Ground-state phase diagram of the hard-core lattice gas on the stacked triangular lattice

The infinite stacked triangular lattice consists of the integer points (x, y, z), with metric R² = x² + xy + y² + 2z². Each site has an occupation n = 0 or 1, and H = Σ V nᵢnⱼ − Σ μ nᵢ, counting each pair once, with couplings labelled by symmetry class. No two particles may form a pair of class 1, 2, 3 or 3′.

class | R² | example | pairs per site
1 | 1 | (0,0,0) to (1,0,0) | 3
2 | 2 | (0,0,0) to (0,0,1) | 1
3 | 3 | (0,0,0) to (1,0,1), Δz = ±1 | 6
3′ | 3 | (0,0,0) to (1,1,0), Δz = 0 | 3
4 | 4 | (0,0,0) to (2,0,0) | 3
5 | 5 | (0,0,0) to (1,1,1) | 6
6 | 6 | (0,0,0) to (2,0,1) | 6

Bound the ground-state energy per site, E₀, for all real V₄, V₅, V₆ and μ.

With spatial averages θ = ⟨n⟩ and P = ⟨nᵢnⱼ⟩, the energy per site is E = −μθ + 3V₄P₄ + 6V₅P₅ + 6V₆P₆. An inequality that holds in every state of a small cluster can be averaged over all the cluster's symmetry images. That makes it a linear constraint on these moments in any configuration, periodic or not. Below, a, b, c, … are the values on a cluster's sites, in order, and brackets give the classes of their pairs.

On the 4-site cluster a (0,0,0), b (1,0,0), c (2,0,0), d (0,2,1) [ab, bc excluded; ac in class 4; bd in 5; ad, cd in 6], the integer N = a+b+c−d has ⟨N⟩ = 2θ and ⟨N²⟩ = 4θ + 2P₄ − 2P₅ − 4P₆, so N(N−1) ≥ 0 gives L₁ = θ + P₄ − P₅ − 2P₆ ≥ 0.
On the 5-site cluster a (1,−1,0), b (0,0,0), c (0,1,0), d (0,0,1), e (2,0,1) [ab, ac, ad, bc, bd, cd excluded; de in 4; ae, ce in 5; be in 6], N = a+b+c+d−e has ⟨N⟩ = 3θ and ⟨N²⟩ = 5θ − 2P₄ − 4P₅ − 2P₆, so N(N−1) ≥ 0 gives L₂ = θ − P₄ − 2P₅ − P₆ ≥ 0.
On a (0,0,0), b (1,0,0), c (2,0,0), d (0,1,0), e (1,1,0), f (0,2,0), g (0,0,1), k (1,0,1), l (2,0,1), m (0,1,1), o (1,1,1), p (0,2,1) [48 pairs excluded; ac, af, cf, gl, gp, lp in 4; ao, bp, cm, dl, eg, fk in 5; al, ap, cg, cp, fg, fl in 6], N = a+b+c+d+e+f+g+k+l+m+o+p has ⟨N⟩ = 12θ and ⟨N²⟩ = 12θ + 12P₄ + 12P₅ + 12P₆, so (N−1)(N−2) ≥ 0 gives L₃ = 1 − 12θ + 6P₄ + 6P₅ + 6P₆ ≥ 0.
On a (1,0,0), b (2,0,0), c (0,1,0), d (1,1,0), e (2,1,0), f (0,2,0), g (1,2,0), k (1,0,1), l (2,0,1), m (0,1,1), o (1,1,1), p (2,1,1), r (0,2,1), s (1,2,1) [67 pairs excluded; ag, bf, ce, ks, lr, mp in 4; ap, ar, bm, bs, cl, cs, ek, er, fk, fp, gl, gm in 5; as, br, cp, em, fl, gk in 6], N = a+b+c+d+e+f+g+k+l+m+o+p+r+s has ⟨N⟩ = 14θ and ⟨N²⟩ = 14θ + 12P₄ + 24P₅ + 12P₆, so (N−1)(N−2) ≥ 0 gives L₄ = 1 − 14θ + 6P₄ + 12P₅ + 6P₆ ≥ 0.
On a cluster of 24 sites, optimized weights (not listed), checked on all 403 allowed states, give L₅ = 1 − 12θ + 12P₄ + 15P₅ ≥ 0.
On a (0,−1,0), b (1,−1,0), c (2,−1,0), d (−1,0,0), e (0,0,0), f (1,0,0), g (2,0,0), k (−1,1,0), l (0,1,0), m (1,1,0), o (−1,2,0), p (0,2,0), r (0,−1,1), s (1,−1,1), t (2,−1,1), u (−1,0,1), v (0,0,1), w (1,0,1), β (2,0,1), γ (−1,1,1), ζ (0,1,1), η (1,1,1), κ (−1,2,1), ξ (0,2,1), add these lines, whose means follow the arrows:
  −(b + k + m + s + γ + η) − 2(e + f + l + v + w + ζ) → −18θ
  2(al + cl + df + eg + ep + fo + rζ + tζ + uw + vβ + vξ + wκ) + bk + bm + km + sγ + sη + γη → 30P₄
  aγ + bu + bβ + bζ + cη + ds + eη + fγ + gs + kr + kw + kξ + ls + mt + mv + mκ + oη + pγ → 18P₅
  −2(at + cr + dκ + gξ + ou + pβ) → −12P₆
Over 403 allowed states the least sum is −2, so L₆ = 1 − 9θ + 15P₄ + 9P₅ − 6P₆ ≥ 0.

These, with the obvious P₄ ≥ 0, P₅ ≥ 0 and P₆ ≥ 0, enclose a polytope with 11 vertices. As E is linear, its least value at a vertex bounds E₀ from below.

vertex | k with Lₖ = 0 | θ | P₄ | P₅ | P₆ | E
I | 1, 2 | 0 | 0 | 0 | 0 | 0
II | 2, 4 | 1/8 | 1/8 | 0 | 0 | (3V₄ − μ)/8
III | 2, 3, 4 | 1/8 | 1/24 | 1/24 | 0 | (V₄ + 2V₅ − μ)/8
IV | 1, 2, 4, 5, 6 | 1/8 | 1/24 | 0 | 1/12 | (V₄ + 4V₆ − μ)/8
V | 1, 2, 3, 4, 6 | 1/8 | 0 | 1/24 | 1/24 | (2V₅ + 2V₆ − μ)/8
VI | 2, 3 | 1/9 | 0 | 1/18 | 0 | (3V₅ − μ)/9
VII | 3, 4 | 1/10 | 0 | 1/30 | 0 | (2V₅ − μ)/10
VIII | 1, 5, 6 | 1/12 | 0 | 0 | 1/24 | (3V₆ − μ)/12
IX | 4, 5 | 1/12 | 0 | 0 | 1/36 | (2V₆ − μ)/12
X | 4 | 1/14 | 0 | 0 | 0 | −μ/14
XI | 4, 5, 6 | 3/31 | 0 | 1/93 | 7/186 | (2V₅ + 7V₆ − 3μ)/31

Periodic structures realize these:
I: the empty lattice.
II: particles only at (0,0,0), with periods (2,0,0), (0,2,0), (0,0,2) (8-site cell, space group P6/mmm).
III: particles only at (0,0,0), with periods (2,−2,0), (1,1,1), (1,1,−1) (8-site cell, space group Cmmm).
IV: particles only at (0,0,0), with periods (2,0,0), (0,2,1), (0,2,−1) (8-site cell, space group Immm).
V: particles only where 3x + y + 4z ≡ 0 mod 8 (8-site cell, space group Fmmm).
VI: particles only at (0,0,0), with periods (2,−1,−1), (1,1,1), (1,−2,1) (9-site cell, space group R-3m).
VII: particles only where 3x + 2y + 5z ≡ 0 mod 10 (10-site cell, space group C2/m).
VIII: particles only at (0,0,0), with periods (2,0,1), (0,2,−1), (−2,2,1) (12-site cell, space group R-3m).
IX: particles only where 4x − y − 2z ≡ 0 mod 12 (12-site cell, space group C2/m).
X: particles only where 4x − 2y + 7z ≡ 0 mod 14 (14-site cell, space group P6/m).

No structure was found for XI, so the bounds do not meet everywhere. At μ = 105, V₄ = 34, V₅ = 18, V₆ = 0, for example, XI and IV give −9 ≤ E₀ ≤ −71/8, a gap of 1.4% of the range of the realized vertices' energies, −71/8 to 0. A realized vertex is a ground state wherever no adjacent vertex (in brackets) is lower, for example:
VIII: μ ≥ 3V₆ (I), 3V₄ + 6V₆ ≥ μ (IV), 6V₅ ≥ μ (V), V₆ ≤ 0 (IX), 24V₅ ≥ 9V₆ + 5μ (XI).
IX: 3V₄ + 8V₆ ≥ μ (IV), V₆ ≥ 0 (VIII), μ ≥ 14V₆ (X), 24V₅ + 22V₆ ≥ 5μ (XI).
X: μ ≥ 0 (I), 7V₄ ≥ μ (II), 7V₅ ≥ μ (VII), 14V₆ ≥ μ (IX).

The last table starts from the box in which each moment has its own range, and admits the Lₖ by cluster size. It counts the region's vertices and those that a structure realizes. The searches whose results were kept took 0.7 s, with candidate clusters and inequalities already listed.

inequalities | vertices | realized | relative volume
none | 16 | 1 | 404000
up to 4 sites | 11 | 1 | 109000
up to 5 sites | 7 | 1 | 7490
up to 12 sites | 7 | 3 | 1.81
up to 14 sites | 9 | 8 | 1.002
up to 24 sites | 11 | 10 | 1.000